Ten strictly correlated electrons in a power-law dot

In the continuous plane, ten electrons have a density ρ ∝ (1 + r²/4)⁻⁵. Pairs at distance d repel with w = 1/√(d² + 1). V is the least mean repulsion of any plan, a joint distribution of the 10 positions with density ρ.

Bounds on V are rounded outwards (lower ones down, upper ones up), and percentages come from the printed numbers.

A first bound uses only ∫r²ρ = 10·(4/3) = 40/3. As Σ_{i<j} d² = 10Σ|r_i|² − |Σr_i|², the mean d² of the 45 pairs is at most (2/9)·(40/3) ≈ 2.96, and since w is falling and convex in d², V is at least 45 times w at that d²: V ≥ 22.6.

Upper bounds. The mean number N(r) within r is 1, 2, … at r = 0.327, 0.479, 0.611, 0.738, 0.870, 1.01, 1.19, 1.41, 1.76. Cut ρ into 2000 thin annuli of equal weight, deal them into 200 equally likely configurations, optimize each one's angles and rotate it at random. Placing electrons at N(r) = t, 1 + t, 2 + t, … for 0 < t < 1 gives V ≤ 26.5077, the zigzag t, 2 − t, 2 + t, 4 − t, 4 + t, … gives 26.4838, and annealing the deal gives 26.4807 (6 s).

Lower bounds. Suppose w ≥ g = u(r) + u(r′) + Σ_{l≤L} K_l(r, r′) cos lθ at all radii and mutual angles θ, where each kernel K_l is positive semidefinite. Summed over all pairs and self-pairs, its term is a sum of squared multipole moments, which average at least those of ρ (zero for l > 0). So V ≥ 9∫ρu + ½∬ρρK₀ − ½Σ∫ρK_l(r, r). A semidefinite program finds g in 18 radial splines, and interval arithmetic checks it everywhere, lowering it slightly where needed. Gaps to the best plan are relative to its repulsion:
L | unknowns | V ≥ | gap | time | g at r = r′ = 0.87
0 | 171 | 22.0180 | 17% | 4 s | 0.498
1 | 342 | 25.6485 | 3.1% | 8 s | 0.629 + 0.166 cos θ
2 | 513 | 26.3207 | 0.60% | 8 s | 0.667 + 0.210 cos θ + 0.041 cos 2θ
3 | 684 | 26.4536 | 0.10% | 10 s | 0.679 + 0.224 cos θ + 0.052 cos 2θ + 0.011 cos 3θ
4 | 855 | 26.4735 | 0.027% | 15 s | 0.683 + 0.229 cos θ + 0.056 cos 2θ + 0.014 cos 3θ + 0.003 cos 4θ
6 | 1197 | 26.4748 | 0.022% | 18 s | 0.684 + 0.231 cos θ + 0.057 cos 2θ + 0.015 cos 3θ + 0.004 cos 4θ + 0.001 cos 5θ
Terms of g under 0.0005 in size are left out.

So 26.4748 ≤ V ≤ 26.4807. What follows is uncertified.

The bound's derivative approximates the Kantorovich potential v = δV/δρ; a trap −v would balance the repulsion. The last three columns are averages over the best plan, for an electron at r and for the count within r:
r | N(r) | ρ | v − v(2.6) | outward force | distance to nearest neighbour | count's variance
0.14 | 0.19 | 3.1 | 3.51 | 0.36 | 0.53 | 0.16
0.25 | 0.60 | 2.9 | 3.45 | 0.63 | 0.56 | 0.24
0.42 | 1.59 | 2.6 | 3.31 | 1.0 | 0.62 | 0.26
0.55 | 2.53 | 2.2 | 3.16 | 1.3 | 0.55 | 0.26
0.68 | 3.54 | 1.8 | 2.98 | 1.5 | 0.59 | 0.39
0.8 | 4.48 | 1.5 | 2.79 | 1.7 | 0.64 | 0.50
0.94 | 5.50 | 1.2 | 2.54 | 1.8 | 0.73 | 0.29
1.1 | 6.53 | 0.85 | 2.25 | 1.9 | 0.79 | 0.27
1.3 | 7.56 | 0.55 | 1.87 | 1.9 | 0.93 | 0.67
1.5 | 8.32 | 0.34 | 1.51 | 1.7 | 1.1 | 0.68
2 | 9.38 | 0.099 | 0.720 | 1.4 | 1.5 | 0.23
2.6 | 9.81 | 0.023 | 0 | 1.0 | 1.9 | 0.15

How closely the rounded series for g follow w at r = r′ = 0.87 (rounded and not yet lowered, they can slightly exceed it):
θ | w | L = 1 | L = 2 | L = 4 | L = 6
15° | 0.975 | 0.789 | 0.905 | 0.964 | 0.969
30° | 0.912 | 0.773 | 0.869 | 0.908 | 0.910
45° | 0.832 | 0.746 | 0.815 | 0.832 | 0.832
60° | 0.754 | 0.712 | 0.752 | 0.754 | 0.755
75° | 0.686 | 0.672 | 0.686 | 0.685 | 0.687
90° | 0.631 | 0.629 | 0.626 | 0.630 | 0.631
105° | 0.587 | 0.586 | 0.577 | 0.587 | 0.586
120° | 0.553 | 0.546 | 0.542 | 0.553 | 0.553
150° | 0.511 | 0.485 | 0.506 | 0.511 | 0.511
180° | 0.498 | 0.463 | 0.498 | 0.499 | 0.498

Each program's dual is a relaxed pair distribution. In any plan 10 + 2⟨Σ_{i<j} cos lθ⟩ is a mean square, but these distributions need to keep it nonnegative only for l ≤ L:
l | L = 1 | L = 2 | L = 4 | L = 6 | plan
1 | 0.8 | 0.1 | 0.2 | 0.3 | 0.3
2 | −74 | 2.9 | 0.3 | 0.3 | 0.6
3 | 38 | −62 | 5 | 5 | 3
4 | 81 | 47 | 2.5 | 2.5 | 4
5 | −31 | 17 | −17 | 0.8 | 1.2
6 | −42 | 55 | 51 | 35 | 25

Some of the plan's configurations, as radii and angles from the outermost, with their repulsion before rounding:
1.8 at 0°, 1.7 at 146°, 1.5 at 254°, 1.1 at 75°, 0.84 at 198°, 0.83 at 310°, 0.63 at 22°, 0.57 at 128°, 0.44 at 253°, 0.10 at 54°: repulsion 26.6
1.9 at 0°, 1.6 at 111°, 1.6 at 223°, 1.0 at 286°, 0.88 at 53°, 0.86 at 170°, 0.64 at 336°, 0.49 at 118°, 0.49 at 234°, 0.18 at 23°: repulsion 26.6
2.6 at 0°, 1.3 at 126°, 1.3 at 199°, 1.2 at 264°, 0.98 at 68°, 0.82 at 317°, 0.71 at 13°, 0.53 at 161°, 0.38 at 247°, 0.23 at 77°: repulsion 26.4
2.5 at 0°, 1.3 at 150°, 1.3 at 226°, 1.1 at 86°, 1.0 at 286°, 0.76 at 35°, 0.71 at 338°, 0.56 at 188°, 0.36 at 108°, 0.27 at 267°: repulsion 26.4
2.5 at 0°, 1.3 at 139°, 1.3 at 214°, 1.1 at 277°, 1.0 at 77°, 0.74 at 329°, 0.72 at 24°, 0.54 at 176°, 0.34 at 256°, 0.31 at 97°: repulsion 26.4